Bounds on the spin states of a dimer of corner-sharing t₂g ions with seven electrons

The cluster has six orbitals and seven electrons, with model parameters in eV:
- ions A and B: orbitals xz, yz and xy at ε = 0; U = 2.5, J = 0.5
Each atom has Σ εᵢnᵢ + U Σ nᵢ↑nᵢ↓, plus Kanamori's (U − 5J/2)nᵢnⱼ − 2J Sᵢ·Sⱼ + J(c†ᵢ↑c†ᵢ↓cⱼ↓cⱼ↑ + h.c.) for each pair of its orbitals. The hopping −t Σσ (c†ᵢσ cⱼσ + h.c.) has t = 0.4 for A(xz)–B(xz) and A(yz)–B(yz).

E(S) is this finite model's lowest energy with total spin S, measured from 11.5 eV, the rounded minimum without hopping. Which spin is lowest, and how much of the Hilbert space does a proof need?

Bounds are rounded outwards (lower ones down, upper ones up, after a tiny safety margin that can shift even round values). Differences and percentages come from the printed numbers.

Write n(s) for an atom with n electrons and spin s. The atomic multiplets used below are
- A and B: 2(1) at 1; 2(0) at 2; 3(3/2) at 3; 3(1/2) at 4.5 and 5.5; 4(1) at 8.5; 4(0) at 9.5; 5(1/2) at 15

Sort the states of spin S into classes by the multiplet on each atom, merging classes that differ by a symmetry of the bond pattern. If a state's parts have lengths xₖ, then ⟨H⟩ ≥ Σ fₖxₖ² − 2Σ τₖₗxₖxₗ, where fₖ is class k's atomic energy and τₖₗ, for l < k, is the norm of the hopping between two classes. So this comparison matrix's lowest eigenvalue bounds E(S) from below. H also conserves the parity of the electron count in each of {A(xz), B(xz)}, {A(yz), B(yz)}, A(xy) and B(xy), so each parity sector can have its own matrix, and E(S) is at least the least of their bounds. Numerically a lowest state lies in (odd, even, odd, odd) for S = 1/2 and 5/2 and (even, odd, odd, odd) for S = 3/2. There the matrix has seven classes for S = 1/2, five classes for S = 3/2 and one class for S = 5/2. Hopping within a class lowers f by the amount shown.

class | A B | f | τ to earlier rows, S = 1/2 | τ to earlier rows, S = 3/2 | τ to earlier rows, S = 5/2 | x² at the bound, S = 3/2 | true weight
1 | 4(1) 3(3/2) | 0 | 0.133 within | 0.267 within | 0.400 within | 0.844 | 0.919
2 | 4(0) 3(3/2) | 1 | no such state | – | no such state | 0.019 | 0.006
3 | 4(1) 3(1/2) | 1.5 | 0.499 to 1, 0.200 within | 0.394 to 1, 0.447 to 2, 0.400 within | no such state | 0.105 | 0.052
4 | 4(0) 3(1/2) | 2.5 | 0.462 to 3, 0.437 within | no such state | no such state | – | –
5 | 4(1) 3(1/2) | 2.5 | 0.327 to 1, 0.153 to 3, 0.265 to 4, 0.100 within | 0.258 to 1, 0.200 to 2, 0.306 to 3, 0.200 within | no such state | 0.020 | 0.013
6 | 4(0) 3(1/2) | 3.5 | 0.387 to 3, 0.224 to 4, 0.173 to 5, 0.100 within | no such state | no such state | – | –
7 | 5(1/2) 2(1) | 4.5 | 0.462 to 1, 0.216 to 3, 0.374 to 4, 0.141 to 5, 0.245 to 6 | 0.365 to 1, 0.283 to 2, 0.432 to 3, 0.283 to 5 | no such state | 0.012 | 0.010
8 | 5(1/2) 2(0) | 5.5 | 0.548 to 3, 0.316 to 4, 0.245 to 5, 0.141 to 6 | no such state | no such state | – | –

With their entries unrounded, the matrices' lowest eigenvalues are at least −0.434, −0.490 and −0.401. Next, keep all states below a cut in f. Alone they give an upper bound. Keeping their coupling to the rest, whose own block is replaced by floors from its comparison matrix, gives a lower bound. For S = 3/2 the cuts keep 6, 66 and 84 of 84 states. The last row is a verified diagonalization, and the others took 0.3 s in all.

method | E(1/2) | E(3/2) | E(5/2)
classes by charge alone | ≥ −0.508 | ≥ −0.475 | ≥ −0.401
classes by multiplet | ≥ −0.567 | ≥ −0.585 | ≥ −0.401
classes by multiplet and parity | ≥ −0.434 | ≥ −0.490 | ≥ −0.401
cut at 1 eV | [−0.434, −0.133] | [−0.490, −0.266] | [−0.401, −0.399]
cut at 3 eV | [−0.375, −0.312] | [−0.426, −0.378] | [−0.401, −0.399]
cut at 6 eV | [−0.374, −0.373] | [−0.426, −0.425] | [−0.401, −0.399]
all states | [−0.3733, −0.3732] | [−0.4257, −0.4256] | [−0.4001, −0.3999]

For S = 3/2 the multiplet bound in the sector shown misses the last row's upper end by 0.0644 eV, or 15% of |E(3/2)|, which measures the gain from hopping. Making the true state's couplings between classes all negative changes nothing, so the slack comes from its parts not attaining the norms and floors. Finer classes needn't help: for S = 1/2 and 3/2, splitting the charge classes by multiplet lowers the bound. The ground state is a quartet, and the sextet is 25.5 to 25.8 meV higher. Given its upper bound, the rows down to the cut at 3 eV already exclude the other spins shown.

With every hopping scaled, the bound by multiplet and parity and a numerical eigenvector give these brackets.

factor | E(1/2) | E(3/2) | E(5/2) | width/|E(3/2)|
0.25 | [−0.04995, −0.04922] | [−0.07750, −0.07661] | [−0.10001, −0.09999] | 1.2%
0.5 | [−0.1359, −0.1293] | [−0.1807, −0.1729] | [−0.20001, −0.19999] | 4.5%
1.5 | [−0.977, −0.708] | [−0.946, −0.758] | [−0.60001, −0.59999] | 25%
2 | [−1.757, −1.196] | [−1.507, −1.166] | [−0.80001, −0.79999] | 29%